Free energy of the spin-½ Ising antiferromagnet in a tilted field on the bilayer Lieb lattice with two types of bond at T = 4

The infinite bilayer Lieb lattice has sites A to F in each cell (x,y). With a bare letter meaning cell 0, the bonds of type 1 are the translates of A–C, A–C(−1,0), A–E, A–E(0,−1), B–D, B–D(−1,0), B–F, B–F(0,−1), C–D and E–F; those of type 2 are the translates of A–B. Each site has Pauli matrices X, Y, Z, and H is the sum of ZᵢZⱼ over bonds of type 1, 2 ZᵢZⱼ over bonds of type 2 and −Xᵢ − Zᵢ over sites. Bound f = −T ln tr e^(−H/T) per site.

Bounds are rounded outwards (lower ones down, upper ones up). Gaps and their scale Δ come from the printed numbers, and Δ is rounded up.

Cover the lattice with copies of a tile of N sites. The product of their Gibbs states gives Nf ≤ −T ln tr e^(−H_tile/T) + ⟨cut bonds⟩ (Gibbs–Bogoliubov). For a lower bound, put bonds related by H's symmetries in one class, and divide each coupling in the tile by the share of its class that the tiles keep. H is then the mean of that tiling's symmetric images, and as f is concave in H, Nf is at least the scaled tile's free energy.

The tile 1 = A, 2 = B, 3 = C, 4 = D, 5 = E, 6 = F has the trace e^(2.40) + e^(2.36) + e^(1.81) + e^(1.78) + e^(1.72) + … ≈ 115.80, and the cut bonds add 0.0525, so f ≤ −3.1591. Scaling 1–3, 2–4, 1–5, 2–6 by 2 makes the trace e^(3.23) + e^(3.23) + e^(2.24) + e^(2.17) + e^(2.15) + … ≈ 165.02, so f ≥ −3.4041.

Now order the sites by y, then x, then letter. Give each a shield, a few earlier sites, and let h be its bonds to earlier sites plus its field. By strong subadditivity, f is at least the mean over sites of ⟨h⟩ − T[S(site and shield) − S(shield)]. Each term alone is at least −T ln λmax(R), where R is e^(−h/T) traced over the site.
A has the earlier neighbours C(−1,0), E(0,−1), and R has eigenvalues 2.126 (×3), 2.658. Its shield then grows by D(−1,0).
B has the earlier neighbours A, D(−1,0), F(0,−1), and R has eigenvalues 2.126 (×4), 2.658 (×3), 3.857.
C has the earlier neighbour A, and R has eigenvalues 2.063, 2.321. Its shield then grows by E(1,−1), B.
D has the earlier neighbours C, B, and R has eigenvalues 2.126 (×3), 2.658. Its shield then grows by F(1,−1).
E has the earlier neighbour A, and R has eigenvalues 2.063, 2.321. Its shield then grows by B, E(−1,0).
F has the earlier neighbours E, B, and R has eigenvalues 2.126 (×3), 2.658. Its shield then grows by F(−1,0).
So −(2/3) ln(2.658 × 3.857 × 2.321 × 2.658 × 2.321 × 2.658) gives f ≥ −3.98. The Markov entropy decomposition instead minimizes that mean over density matrices that agree wherever their images under H's symmetries overlap, with shields grown to k sites. Its gap to the best tiling's f ≤ −3.1591 is given relative to Δ = 0.504, the most that the best lower bound lets f lie below −T ln 2.
k | unknown averages | f ≥ | gap/Δ | time
1 | 102 | −3.4017 | 48% | 0.3 s
2 | 121 | −3.2882 | 26% | 0.3 s
3 | 469 | −3.2765 | 23% | 1 s

These are some uncertified averages in the density matrices that attain those bounds.
average | k = 1 | k = 2 | k = 3
⟨ZZ⟩ on A, C | −0.418 | −0.321 | −0.306
⟨ZZ⟩ on C, D | −0.409 | −0.276 | −0.255
⟨ZZ⟩ on A, B | −0.440 | −0.552 | −0.534
⟨X⟩ on A | 0.189 | 0.200 | 0.201
⟨Z⟩ on A | 0.071 | 0.034 | 0.040
⟨X⟩ on C | 0.211 | 0.224 | 0.225
⟨Z⟩ on C | 0.110 | 0.144 | 0.146
⟨ZZ⟩ on C(−1,0), E(0,−1) | 0.955 | 0.318 | 0.317
⟨ZZ⟩ on A, D(−1,0) | 0.934 | 0.368 | 0.280

With translations as the only lattice symmetry, k = 2 gives −3.4264. For comparison, the high-temperature series −T ln 2 − (13/6)T⁻¹ + 2T⁻² − (235/36)T⁻³ is no bound. It is set beside the bounds on f here.
T | k = 2 ≥ | tiles ≤ | series
16 | −11.222 | −11.198 | −11.220
8 | −5.804 | −5.751 | −5.798
4 | −3.289 | −3.159 | −3.291
2 | −2.357 | −2.071 | −2.786
1 | −2.168 | −1.730 | −7.388